Cutting [8]dendralene into fragments: lower bounds in the Hubbard model

The molecule is C₁₆H₁₈, with the SMILES C=CC(=C)C(=C)C(=C)C(=C)C(=C)C(=C)C=C. Its 16 carbons, numbered in that order, have one π orbital each, and the 15 bonds are 1–2–3–4, 5–6, 7–8, 9–10, 11–12, 13–14, 15–16, 3–5, 5–7, 7–9, 9–11, 11–13 and 13–15. The Hamiltonian is H = −t Σ hᵢⱼ + U Σ nᵢ↑nᵢ↓, where hᵢⱼ = Σσ (c†ᵢσ cⱼσ + h.c.) hops along a bond. Here t = 1 and U = 4, so energies are in units of t.

We bound E₀, the lowest energy of this finite lattice model with 16 π electrons, using interacting pieces of at most six atoms.

Bounds are rounded outwards (lower ones down, upper ones up). Gaps and percentages come from the printed numbers.

From above, the best determinant found, which breaks spin symmetry with |n↑ − n↓| up to 0.88, gives −6.901 and a matrix-product state of bond dimension 200 gives E₀ ≤ −8.658, with a hopping energy of −14.6. For a lower bound, put xᵢ = nᵢ − 1 and qᵢ = xᵢ²/2. Since Σxᵢ = 0, the on-site terms equal 4Σqᵢ. If H is cut into pieces, E₀ is at least the sum of their lowest eigenvalues, each taken over all electron numbers N and spins S (Anderson's bound).

Start with the stars (an atom and its neighbours). A piece that lies inside a larger one is dropped. Each term is shared equally among those of the eight pieces that contain it. Like pieces share a row.

piece | how many | N, S | energy ≥
−h₁₂ − (1/2)h₂₃ + 4q₁ + 2q₂ + (4/3)q₃ | 2 | 3, 1/2 | −1.14785
−(1/2)(h₂₃ + h₃₅) − h₃₄ + 2q₂ + (4/3)(q₃ + q₅) + 4q₄ | 2 | 4, 1 | −1.38078
−(1/2)(h₃₅ + h₅₇) − h₅₆ + (4/3)(q₃ + q₅ + q₇) + 4q₆ | 4 | 4, 1 | −1.40811

So E₀ ≥ −2×1.14785 − 2×1.38078 − 4×1.40811 = −10.68970. The pieces' ground states disagree: ⟨q₃⟩ is 0.039 in {1, 2, 3} but 0.148 in {2, 3, 4, 5} (the symmetry-averaged trial state has 0.116). Moving a little of a term to the piece where it contributes the higher energy raises the sum.

The next table tunes the shares, then adds a free-electron piece that spans the whole graph (its minimum is −Σ|one-electron levels|), and then lets overlapping pieces trade terms Sᵢ·Sⱼ, xᵢxⱼ and longer hops that cancel in the sum.

pieces | how many | atoms in each | equal | tuned | free piece | trades | gap/hopping energy | seconds
bonds | 15 | 2 | −18.297 | −18.001 | −14.202 | −14.202 | 38% | 1.0
stars | 8 | 3–4 | −10.690 | −9.092 | −9.092 | −9.088 | 2.9% | 1.3
connected triples | 20 | 3 | −12.505 | −11.069 | −10.972 | −10.946 | 16% | 2.5
connected sets of four | 30 | 4 | −12.379 | −9.092 | −9.092 | −9.052 | 2.7% | 12
bonds with all their neighbours | 7 | 5–6 | −10.203 | −8.855 | −8.855 | −8.805 | 1.0% | 20

For the bonds with all their neighbours, the three steps remove 87%, 0% and 3% of the equal shares' gap.

Here is a whole certificate on the bonds with all their neighbours, with the shares from the column “tuned” rounded. Copies are images under the twofold symmetry of H. A piece's slack is its mean in the symmetry-averaged trial state less its bound.

piece | copies | N, S | energy ≥ | slack
−(h₁₂ + h₂₃) − 0.99h₃₄ − 0.52h₃₅ + 4(q₁ + q₂) + 3.99q₃ + 3.98q₄ − 0.11q₅ | 2 | 5, 1/2 | −2.130 | 0.021
−0.01(h₃₄ + h₃₅ + h₅₆) + 0.03(q₃ + q₅ + q₆) + 0.02q₄ | 2 | 4, 0 | −0.025 | 0.005
−0.47h₃₅ − 0.99h₅₆ − 0.97h₅₇ − 0.93h₇₈ − 0.46h₇₉ − 0.02q₃ + 4.08q₅ + 3.97q₆ + 3.74(q₇ + q₈) − 0.01q₉ | 2 | 6, 0 | −2.194 | 0.075
−0.03(h₅₇ + h₉,₁₁) − 0.07(h₇₈ + h₉,₁₀) − 0.08h₇₉ + 0.27(q₇ + q₉) + 0.26(q₈ + q₁₀) | 1 | 6, 0 | −0.169 | 0.007

So E₀ ≥ −2×2.130 − 2×0.025 − 2×2.194 − 0.169 = −8.867. The slacks of all copies add up to 0.209, which is this certificate's gap, and 72% of that lies in the piece on {3, 5, 6, 7, 8, 9} and its image. The best entry in the table of all the cuts gives −8.805 ≤ E₀ ≤ −8.658.